The order of the low levels of LiHe₃⁷⁺ (line, R = 1 bohr)

Two electrons move in the continuum around fixed nuclei: Li, He(1), He(2) and He(3) lie on a line in that order, with spacing R, where R = 1. In atomic units Ĥ = h₁ + h₂ + 1/r₁₂, with h = −∇²/2 − 3/r_Li − 2/r_He(1) − 2/r_He(2) − 2/r_He(3). Energies omit the nuclear repulsion, 2·4/1 + 6/1 + 4/2 + 6/2 + 6/3 = 21. The point group is C∞v, of whose rotations about the z axis only multiples of 45° are used to sort the states. Levels are numbered 1¹Σ⁺, 2¹Σ⁺, … in each sector. How much of their order can be proved?

Bounds are rounded outwards (lower ones down, upper ones up). Gaps come from the printed numbers.

The states of h below −1.98 are counted by the eigenvalues above 1 of its Birman–Schwinger kernel. Expanding that in 2024 Sturmians, with a bound on the rest, shows that eigenvalue number 27 is at most 0.976, so there are only 26: 10×σ + 5×π + 2×δ + φ. Gaussian orbitals |i⟩ approximate those, and δ + 5×σ + 3×π more allow for correlation. Bounds on their residuals prove h ≥ Σ eᵢ|i⟩⟨i| − 1.98(1 − P), where P projects on all 39. These are the main ones used below, with their radius about the centre of charge, their mean inverse distance from each kind of centre (which shows where they sit) and their e:

orbital | √⟨r²⟩ | ⟨1/r_Li⟩ | ⟨1/r_He(1)⟩ | ⟨1/r_He(2)⟩ | ⟨1/r_He(3)⟩ | e
1σ | 1.14 | 2.22 | 1.59 | 0.76 | 0.42 | −8.622
2σ | 1.08 | 1.21 | 1.16 | 1.74 | 0.85 | −7.547
3σ | 1.31 | 1.03 | 1.41 | 1.13 | 1.24 | −6.243
4σ | 1.58 | 0.66 | 0.95 | 1.33 | 1.57 | −4.740

Without repulsion a configuration has its bare energy, the sum of its e. A state with an electron outside P is only known to lie above −8.622 − 1.98 = −10.602, a ceiling on every bound from these orbitals. Bazley's projection restores part of the repulsion: by Cauchy–Schwarz, 1/r₁₂ is at least the operator that is (Q r₁₂ Q)⁻¹ on a set Q of configurations and 0 elsewhere, so that replacement lowers every level. Here Q holds all 1521 products, and the true Ĥ in the same space gives upper bounds (33 s). Each gap is relative to the level's distance below the one-electron ion at −8.612.

level | leading configuration (uncertified) | its bare energy | lower | upper | gap
1¹Σ⁺ | (1σ)² 86% | −8.622 − 8.622 = −17.244 | −16.061 | −15.993 | 0.92%
1³Σ⁺ | 1σ 2σ 98% | −8.622 − 7.547 = −16.169 | −15.534 | −15.511 | 0.33%
2¹Σ⁺ | 1σ 2σ 75% | −8.622 − 7.547 = −16.169 | −15.111 | −15.026 | 1.3%
2³Σ⁺ | 1σ 3σ 96% | −8.622 − 6.243 = −14.865 | −14.185 | −14.157 | 0.50%
3¹Σ⁺ | (2σ)² 82% | −7.547 − 7.547 = −15.094 | −14.124 | −14.053 | 1.3%
4¹Σ⁺ | 1σ 3σ 67% | −8.622 − 6.243 = −14.865 | −13.836 | −13.727 | 2.1%
3³Σ⁺ | 2σ 3σ 98% | −7.547 − 6.243 = −13.790 | −13.129 | −13.102 | 0.60%
4³Σ⁺ | 1σ 4σ 96% | −8.622 − 4.740 = −13.362 | −12.763 | −12.730 | 0.80%
5¹Σ⁺ | 2σ 3σ 77% | −7.547 − 6.243 = −13.790 | −12.752 | −12.658 | 2.3%

The same calculation puts every other level at −12.595 or above, so exactly 5·1 + 4·3 = 17 states lie lower, counting each level's spin and spatial degeneracy. The proved order is 1¹Σ⁺ < 1³Σ⁺ < 2¹Σ⁺ < 2³Σ⁺ < 3¹Σ⁺ < 4¹Σ⁺ < 3³Σ⁺ < {4³Σ⁺, 5¹Σ⁺}, with overlapping enclosures in braces. Repulsion puts 2³Σ⁺ below 3¹Σ⁺, although 1σ 3σ starts 0.229 above (2σ)².

Separate Temple–Lehmann bounds with correlated Gaussians narrow 1¹Σ⁺ to [−15.998535, −15.997634], 1³Σ⁺ to [−15.512417, −15.511948], 2¹Σ⁺ to [−15.0361, −15.0321], 3¹Σ⁺ to [−14.0677, −14.0585] and 4¹Σ⁺ to [−13.751, −13.736].

Where one configuration makes up at least half of both a triplet and a singlet of the same symmetry, the best of these enclosures test Hund's rule. The means are those of the pure configuration in each spin:

configuration | levels | ⟨r₁₂⟩ | ⟨1/r₁₂⟩ | singlet − triplet | lower level
1σ 2σ | 1³Σ⁺, 2¹Σ⁺ | 1.73, 1.23 | 0.669, 1.25 | [0.475848, 0.480317] | triplet
1σ 3σ | 2³Σ⁺, 4¹Σ⁺ | 1.74, 1.60 | 0.715, 1.11 | [0.406, 0.449] | triplet
2σ 3σ | 3³Σ⁺, 5¹Σ⁺ | 1.82, 1.14 | 0.684, 1.23 | [0.350, 0.471] | triplet